Necessary and sufficient conditions for the finite-range well r⁶(1 − r) to bind

In the continuum in three dimensions, H = −∇² − g v(r) (ħ = 1, mass ½), with v(r) = r⁶(1 − r) for r < 1 and v = 0 beyond. For angular momenta ℓ = 0, 1, 3, 4, 6, 7 and 12, bound the coupling at which the first bound state appears.

Bounds and their coefficients are rounded outwards (lower bounds down, sufficient couplings up). The table of lower bounds and the errors come from the printed numbers.

With t = ln r and λ = ℓ + ½, a sector binds exactly when some w(t), which stands for √r times the radial function, has ∫(w′² + λ²w²) dt < g∫q w² dt, where q = r²v. Hölder's inequality and the sharp Sobolev inequality on the line then require g^p I(p) ≥ C(2λ)^(2p−1), with I(p) = ∫q^p dt and C = p^p Γ(p)²/((p − 1)^(p−1) Γ(2p)) (Glaser–Martin–Grosse–Thirring). p = 1 is Bargmann's condition.

I(1) = ∫₀¹ [r⁷ − r⁸] dr = 1/8 − 1/9 = 1/72 ≈ 0.0138889, so g ≥ 144λ
I(5/4) ≈ 0.00557775, so g ≥ 163.75λ^(6/5)
I(3/2) ≈ 0.00229786, so g ≥ 146.65λ^(4/3)
I(2) = ∫₀¹ [r¹⁵ − 2r¹⁶ + r¹⁷] dr = 1/16 − 2/17 + 1/18 = 1/2448 ≈ 0.000408497, so g ≥ 114.26λ^(3/2)
I(3) = ∫₀¹ [r²³ − 3r²⁴ + 3r²⁵ − r²⁶] dr = 1/24 − 3/25 + 3/26 − 1/27 = 1/70200 ≈ 0.0000142450, so g ≥ 79.656λ^(5/3)
I(4) = ∫₀¹ [r³¹ − 4r³² + 6r³³ − 4r³⁴ + r³⁵] dr = 1/32 − 4/33 + 3/17 − 4/35 + 1/36 = 1/1884960 ≈ 5.30515×10⁻⁷, so g ≥ 63.579λ^(7/4)
I(6) = ∫₀¹ [r⁴⁷ − 6r⁴⁸ + 15r⁴⁹ − 20r⁵⁰ + 15r⁵¹ − 6r⁵² + r⁵³] dr = 1/48 − 6/49 + 3/10 − 20/51 + 15/52 − 6/53 + 1/54 = 1/1239703920 ≈ 8.06644×10⁻¹⁰, so g ≥ 48.901λ^(11/6)
p → ∞ is Hardy's bound. q peaks at r ≈ 0.889, where dq/dr = 8r⁷ − 9r⁸ vanishes, and q ≤ 0.043305 gives g ≥ 23.092λ².

The resulting lower bounds on g are:
ℓ | p = 1 | 5/4 | 3/2 | 2 | 3 | 4 | 6 | ∞
0 | 72.0 | 71.2 | 58.1 | 40.3 | 25.0 | 18.9 | 13.7 | 5.77
1 | 216 | 266.3 | 251 | 209 | 156 | 129 | 102 | 51.9
3 | 504 | 736 | 779 | 748 | 642 | 569 | 486 | 282
4 | 648 | 995 | 1089 | 1090 | 977 | 883 | 770 | 467
6 | 936 | 1547 | 1778 | 1893 | 1803 | 1682 | 1512 | 975
7 | 1080 | 1837 | 2152 | 2346 | 2289 | 2161 | 1966 | 1298
12 | 1800 | 3392 | 4254 | 5049 | 5362 | 5283 | 5015 | 3608

Martin's s-wave condition is g² ∫v dr ∫r²v dr ≥ 1. Here ∫v dr = 1/7 − 1/8 = 1/56 ≈ 0.0178571 and ∫r²v dr = 1/9 − 1/10 = 1/90 ≈ 0.0111111, so g ≥ 70.9.

Any trial w gives a sufficient coupling, the left side's integral over the right's. Calogero's has a kink at r = R, and the Sobolev optimizers are smooth.
ℓ = 0: √min(r/R, R/r) with R = 0.82 gives 1/0.012344, or 81.1. √sech(ln(r/0.79)) gives (3π/8)/0.0137062, or 86.0.
ℓ = 1: min(r/R, R/r)^(3/2) with R = 0.84 gives 3/0.010067, or 299. √sech(3 ln(r/0.81)) gives (9π/8)/0.0126614, or 279.2.
ℓ = 3: min(r/R, R/r)^(7/2) with R = 0.85 gives 7/0.0072965, or 960. √sech(7 ln(r/0.83)) gives (21π/8)/0.0102137, or 807.5.
ℓ = 4: min(r/R, R/r)^(9/2) with R = 0.86 gives 9/0.0063847, or 1410. sech(9 ln(r/0.83)/2) gives 12/0.0104056, or 1154.
ℓ = 6: min(r/R, R/r)^(13/2) with R = 0.86 gives 13/0.0051015, or 2549. sech(13 ln(r/0.84)/2) gives (52/3)/0.00885214, or 1959.
ℓ = 7: min(r/R, R/r)^(15/2) with R = 0.86 gives 15/0.0046237, or 3245. sech(15 ln(r/0.85)/2) gives 20/0.00819878, or 2440.
ℓ = 12: min(r/R, R/r)^(25/2) with R = 0.87 gives 25/0.0031206, or 8012. sech²(25 ln(r/0.85)/4) gives 40/0.00726968, or 5503.

A validated node count gives the true thresholds, and relative errors are measured from the middle of its interval. The table has them for the better upper bound and for the best finite p above. Its last columns share out the latter's loss, unless that is negligible, between the two inequalities, in the true state (uncertified).
ℓ | between | upper bound's error | p | its error | Hölder's share | Sobolev's
0 | 78.32 and 78.33 | 3.5% | 1 | 8.1% | 61% | 39%
1 | 272.01 and 272.02 | 2.6% | 5/4 | 2.1% | 88% | 12%
3 | 802.54 and 802.55 | 0.62% | 3/2 | 2.9% | 84% | 16%
4 | 1137.7 and 1137.8 | 1.4% | 2 | 4.2% | 80% | 20%
6 | 1946.2 and 1946.3 | 0.66% | 2 | 2.7% | 83% | 17%
7 | 2419.1 and 2419.2 | 0.86% | 2 | 3.0% | 79% | 21%
12 | 5467.5 and 5467.6 | 0.65% | 3 | 1.9% | 78% | 22%